Bounds from closed walks for the mass-imbalanced Hubbard model on a two-dimensional net with 10-rings and four sites per cell at n = 1

Spin-½ electrons move on an infinite two-dimensional lattice with sites A, B, C and D in each cell. Each cell's bonds, with the far end's cell offset in brackets, are of three types:
  α: A–B, B–C
  β: B–D, B–D(0,1)
  γ: A–C(1,1)
Coordination numbers are 2 for A, C and D, and 4 for B.

  H = Σ_bonds [−t↑ T↑_ij − t↓ T↓_ij] + Σ_sites U d_i,

with T↑_ij = c†_i↑ c_j↑ + h.c., T↓_ij = c†_i↓ c_j↓ + h.c., n_i = n_i↑ + n_i↓ and d_i = n_i↑ n_i↓. Here t↑ = 1, t↓ = 0.5 and U = 6. There is n = 1 electron per site, with any magnetization, and e is the ground-state energy per site. What do closed walks prove about e and ⟨d⟩?

Bounds are rounded outwards (lower ones down, upper ones up). Gaps come from the printed bounds, as does the percentage after “at least”, which is rounded down.

The Langer–Mattis bound. The lattice is bipartite, so averaging over particle–hole conjugation makes every ⟨n_iσ⟩ = ½. Then b_iσ = (2n_i,−σ − 1)c_iσ has {b, b†} = 1 and ⟨{c, b†}⟩ = 0, so c and b obey Pauli's principle as two orbitals would. Since d = (c†b + b†c)/4 + n_σ/2, H is quadratic in them apart from U/4 per site, and a level ε of the spin-up hopping matrix gives the block [[ε, 1], [1, 0]] for spin up and 0.5 times that for spin down, with U shared in the ratio of the hoppings. Filling the negative levels gives
  e ≥ 1.5 − avg √(0.5625ε² + 2.25),
where avg is the mean over that matrix's spectrum. The Fermi sea of the mean hopping in a staggered magnetic field ±Δ has ⟨d_i⟩ = ¼ − m_i², m_i being its staggered shift of ⟨n_i↑⟩. With |U|m² ≥ 2Δm − Δ²/|U|,
  e ≤ 1.5 + Δ²/6 − avg √(0.5625ε² + Δ²).

At wave vector k the levels solve ε⁴ − (5 + 2 cos k₂)ε² + (2 cos(k₁ + k₂))ε + 2 + 2 cos k₂ = 0. Let w count the walks of j steps to each site. Then Σw², averaged over the start, is M_2j = avg ε^2j.
  From A (and likewise C), by j:
    1: 1 on B, C(1,1). Σw² = 2.
    2: 2 on A; 1 on C, D, D(0,1), B(1,1). Σw² = 8.
    3: 5 on B; 3 on C(1,1); 1 on A(−1,−1), B(0,−1), B(0,1), A(1,1), D(1,1), D(1,2). Σw² = 40.
    4: 8 on A; 6 on C, D, D(0,1), B(1,1); 1 on B(−1,−1), A(0,−1), C(0,−1), D(0,−1), A(0,1), C(0,1), D(0,2), B(1,0), B(1,2), C(2,2). Σw² = 218.
    5: 26 on B; 14 on C(1,1); 9 on B(0,−1), B(0,1); 7 on A(−1,−1), A(1,1), D(1,1), D(1,2); 2 on C(1,0), C(1,2); 1 on A(−1,−2), C(−1,−1), D(−1,−1), A(−1,0), D(−1,0), B(0,−2), B(0,2), A(1,0), D(1,0), A(1,2), D(1,3), B(2,2). Σw² = 1250.
  From B, by j:
    1: 1 on A, C, D, D(0,1). Σw² = 4.
    2: 4 on B; 1 on A(−1,−1), B(0,−1), B(0,1), C(1,1). Σw² = 20.
    3: 5 on A, C, D, D(0,1); 1 on B(−1,−1), A(0,−1), C(0,−1), D(0,−1), A(0,1), C(0,1), D(0,2), B(1,1). Σw² = 108.
    4: 20 on B; 8 on B(0,−1), B(0,1); 6 on A(−1,−1), C(1,1); 1 on A(−1,−2), C(−1,−1), D(−1,−1), A(−1,0), D(−1,0), B(0,−2), B(0,2), C(1,0), A(1,1), D(1,1), C(1,2), D(1,2). Σw² = 612.
    5: 28 on D, D(0,1); 26 on A, C; 9 on 8 sites; 2 on 4 sites; 1 on 8 sites. Σw² = 3592.
  From D, by j:
    1: 1 on B(0,−1), B. Σw² = 2.
    2: 2 on D; 1 on A(0,−1), C(0,−1), D(0,−1), A, C, D(0,1). Σw² = 10.
    3: 5 on B(0,−1), B; 1 on A(−1,−2), A(−1,−1), B(0,−2), B(0,1), C(1,0), C(1,1). Σw² = 56.
    4: 10 on D; 6 on A(0,−1), C(0,−1), D(0,−1), A, C, D(0,1); 1 on B(−1,−2), B(−1,−1), A(0,−2), C(0,−2), D(0,−2), A(0,1), C(0,1), D(0,2), B(1,0), B(1,1). Σw² = 326.
    5: 28 on B(0,−1), B; 9 on B(0,−2), B(0,1); 7 on 4 sites; 2 on D(−1,−1), D(1,1); 1 on 14 sites. Σw² = 1948.
    6: 56 on D; 37 on D(0,−1), D(0,1); 35 on 4 sites; 11 on 4 sites; 10 on 6 sites; 2 on 4 sites; 1 on 10 sites. Σw² = 11884.
Carried on to j = 6, this gives M_2 = (2 × 2 + 4 + 2)/4 = 2.5, M_4 = (2 × 8 + 20 + 10)/4 = 11.5, M_6 = (2 × 40 + 108 + 56)/4 = 61, M_8 = (2 × 218 + 612 + 326)/4 = 343.5, M_10 = 2010 and M_12 = 12103.

In x = ε², the square root has negative even derivatives and positive odd ones. So Gauss's quadrature overestimates its mean, and Radau's, with an extra node at x = 0, underestimates it.
  One Gauss node, at M_2: e ≥ 1.5 − √(0.5625 × 2.5 + 2.25) ≥ −0.4122.
  One Radau node, at M_4/M_2 = 4.6 with weight M_2²/M_4 = 25/46, and Δ = 2.8: 1.5 + 98/75 − (21/46) × 2.8 − (25/46)√(0.5625 × 4.6 + 7.84) gives e ≤ −0.2265.
More nodes are zeros of the orthogonal polynomials P_(j+1) = εP_j − a_j P_(j−1), with a_j = 2.5, 2.1, 54/35, 920/567, 37597/14904, ≈1.2713. Numbers marked ≈ are rounded from exact fractions, which the later steps use. Each sum is of weight × square root, and its bound is certified from unrounded values.
  Gauss, to M_6: 7x² − 43x + 27 = 0 at 0.70996 and 5.43290; 0.62099 × 1.62768 + 0.37901 × 2.30348 ≈ 1.88381, so e ≥ −0.3839.
  Radau, to M_8, Δ = 2.8: 81x² − 629x + 917 = 0 at 1.945064 and 5.820368; 0.300982 × 2.800000 + 0.404754 × 2.988996 + 0.294264 × 3.333760 ≈ 3.033563, so e ≤ −0.2268.
  Gauss, to M_10: 552x³ − 5679x² + 14803x − 5371 = 0 at 0.43116, 3.61604 and 6.24085; 0.50937 × 1.57877 + 0.29776 × 2.06979 + 0.19287 × 2.40010 ≈ 1.88339, so e ≥ −0.3834.
  Radau, to M_12, Δ = 2.8: 5371x³ − 62085x² + 197056x − 129559 = 0 at 0.88568, 4.22053 and 6.45309; 0.17957 × 2.80000 + 0.38568 × 2.88759 + 0.28983 × 3.19594 + 0.14492 × 3.38672 ≈ 3.03356, so e ≤ −0.2268.
Walks of 16, 24 or 32 steps give −0.3834 ≤ e ≤ −0.2268, in <0.1 s. By Radau's rule the lower formula is at most −0.3833.

Anderson's bound instead spreads one cell of H − μN over equivalent terms of an operator h on the sites A00 B00 C00 D00 D01 C11, numbered from 1, and takes its lowest level over all particle numbers. Sites are named by position, so B10 is site B of cell (1,0). The best weights, at μ = 3, round to
  h = −0.75 T↓_12 − 0.25 T↓_23 − (T↓_24 + T↓_25)/2 − 0.5 T↓_16 − 1.49 T↑_12 − 0.51 T↑_23 − 2(T↑_24 + T↑_25)/2 − T↑_16 + 11.51 d_1 − 0.05 d_3 + 0.54 d_6 + 6 d_2 + 6(d_4 + d_5)/2 − 5.75 n_1 + 0.02 n_3 − 0.27 n_6 − 3 n_2 − 3(n_4 + n_5)/2.
With 0, 1, 2, … electrons the lowest levels are about 0.00, −6.61, −10.05, −11.76, −12.98, −13.383, −13.386, −13.393, −12.99, −11.76, −10.06, −6.61, 0.00. The proved minimum gives e ≥ [−13.3926 + 3 × 4]/4 ≥ −0.3482. A separate certificate, not shown, has less rounded coefficients, and its own minimum over all particle numbers gives −0.3466.
Below, U varies, and the best bounds' gap is relative to |upper bound|.
U | Langer–Mattis | cluster | upper bound | gap
1.5 | −0.7443 | −0.7886 | −0.6536 | 14%
3 | −0.5756 | −0.5814 | −0.4159 | 38%
6 | −0.3834 | −0.3466 | −0.2268 | 53%
12 | −0.2199 | −0.1801 | −0.1162 | 55%
24 | −0.1152 | −0.0906 | −0.0584 | 55%
The cluster is better at U = 6, 12 and 24. At large U the two formulas tend to −2.8125/|U| and −1.40625/|U|.

At U = 6, a matrix-product state of bond dimension 120 on independent strips improves the upper bound to −0.2615, so at least 22% of the gap between the two 32-step bounds lies on the upper side. Thus −0.3466 ≤ e ≤ −0.2615. The lower bound comes from the separate certificate for the cluster. Since e is concave in U with slope ⟨d⟩, the chord to U = 12 gives ⟨d⟩ ≥ (−0.1801 + 0.2615)/6 ≥ 0.013, and that to U = 3 gives ⟨d⟩ ≤ (−0.2615 + 0.5756)/3 ≤ 0.105. Uncertified, the lower formula's slope is 0.045, and the best trial state has 0.038.